Slowest relaxation of a stirred mixture of 3 species

N particles react by
2A ⇌ A + C, k = 2 forward, 1 back
2A ⇌ B + C, k = 12 forward, 2 back
A + B ⇌ A + C, k = 2 forward, 3 back
A + C ⇌ B + C, k = 6 forward, 2 back
2B ⇌ B + C, k = 2 forward, 3 back
B + C ⇌ 2C, k = 4 forward, 6 back
at rates k·nn′/N, or k·n(n − 1)/N for like reactants. Bound the master equation's least nonzero decay rate Δ, over all compositions, as N → ∞.

All bounds are rounded outwards (lower ones down, upper ones up). The percentage width comes from the printed bounds.

Write dp/dt = −Hp/N. Detailed balance holds at A:B:C = 1:3:2, so H is similar to a sum of positive terms hᵢⱼ, one for each pair of particles. Two particles: H = [[28,0,−1,0,−2,0], [0,2,−3,0,0,0], [−4,−2,10,0,−2,0], [0,0,0,4,−3,0], [−24,0,−6,−4,11,−12], [0,0,0,0,−4,12]] on AA,AB,AC,BB,BC,CC. So a pair term has norm at most 30.862.

Upper bounds. The fractions obey a′ = −26a² − 5ac + 6bc, b′ = 12a² − 2ab + 9ac − 2b² − 5bc + 6c², c′ = 14a² + 2ab − 4ac + 2b² − bc − 6c². Near an equilibrium, linear observables are eigenfunctions up to an error of order 1/√N, so each nonzero eigenvalue x of the linearized dynamics is at least Δ. Its matrix is minus the Jacobian. For example, by composition A:B:C,
1:3:2 has [[62,−12,−13], [−36,24,−18], [−26,−12,31]]/6, x(2x² − 39x + 176) = 0, so Δ ≤ (39 − √113)/4 ≤ 7.0925.

Lower bounds. H² sums products of pair terms that coincide (≥ 0), share one particle (T) or are disjoint (R ≥ 0). If T + tR ≥ κH for n particles and some fixed t, averaging over the n-subsets of N particles gives T + tR(n − 3)/(N − 3) ≥ κH(N − 2)/(n − 2). For large N the left side is at most H², so Δ ≥ κ/(n − 2). For n = 3, κ is the least generalized eigenvalue away from the zero mode. On the class of connected states on which H acts:
AAA,AAB,AAC,ABB,ABC,ACC,BBB,BBC,BCC,CCC: H = [[84,0,−2,0,−2,0,0,0,0,0], [0,32,−6,0,−1,0,0,−4,0,0], [−12,−4,48,0,−2,−2,0,0,−4,0], [0,0,0,8,−6,0,0,0,0,0], [−72,−4,−12,−8,23,−18,0,−4,0,0], [0,0,−4,0,−6,32,0,0,−4,0], [0,0,0,0,0,0,12,−6,0,0], [0,−24,0,0,−6,0,−12,26,−18,0], [0,0,−24,0,0,−12,0,−12,34,−36], [0,0,0,0,0,0,0,0,−8,36]], T = [[4716,12,−188,8,−134,16,0,8,8,0], [108,292,−396,4,1,30,24,−76,72,0], [−1128,−264,1400,8,−70,−48,0,64,−168,72], [216,12,36,64,−105,72,0,12,0,0], [−4824,4,−420,−140,508,−618,24,−112,156,0], [192,40,−96,32,−206,752,0,64,−180,72], [0,72,0,0,18,0,132,−138,72,0], [432,−456,576,24,−168,288,−276,574,−714,540], [288,288,−1008,0,156,−540,96,−476,1130,−1692], [0,0,96,0,0,48,0,80,−376,1008]], κ = 1.105
So Δ ≥ 1.10.

Lower bounds on Δ as n grows. Knabe's version uses only the n-particle gap ε and the pair term's norm, and the other columns are κ/(n − 2):
n | largest matrix | gap ε of H ≥ | Knabe (ε − 30.862)/(n − 2) | t = 0 | t = 1 | t = 100 | seconds
3 | 10 | 5.571 | none | 1.10 | 1.10 | 1.10 | 0.02
4 | 15 | 11.48 | none | 1.75 | 2.74 | 7.033 | 0.03
5 | 21 | 19.28 | none | 2.17 | 4.03 | 7.066 | 0.03
7 | 36 | 39.42 | 1.7116 | 2.69 | 6.06 | 7.080 | 0.03
10 | 66 | 61.7 | 3.85 | 3.10 | 6.64 | 7.0858 | 0.04
15 | 136 | 97.22 | 5.10 | 3.42 | 6.80 | 7.0886 | 0.1
25 | 351 | 168.1 | 5.96 | 3.67 | 6.91 | 7.0903 | 0.7

So 7.0903 ≤ Δ ≤ 7.0925, a width of 0.031% of the upper bound. A worst state (uncertified) at n = 25, t = 100 has mean composition 16:50:34%, against 17:50:33% for the best equilibrium above.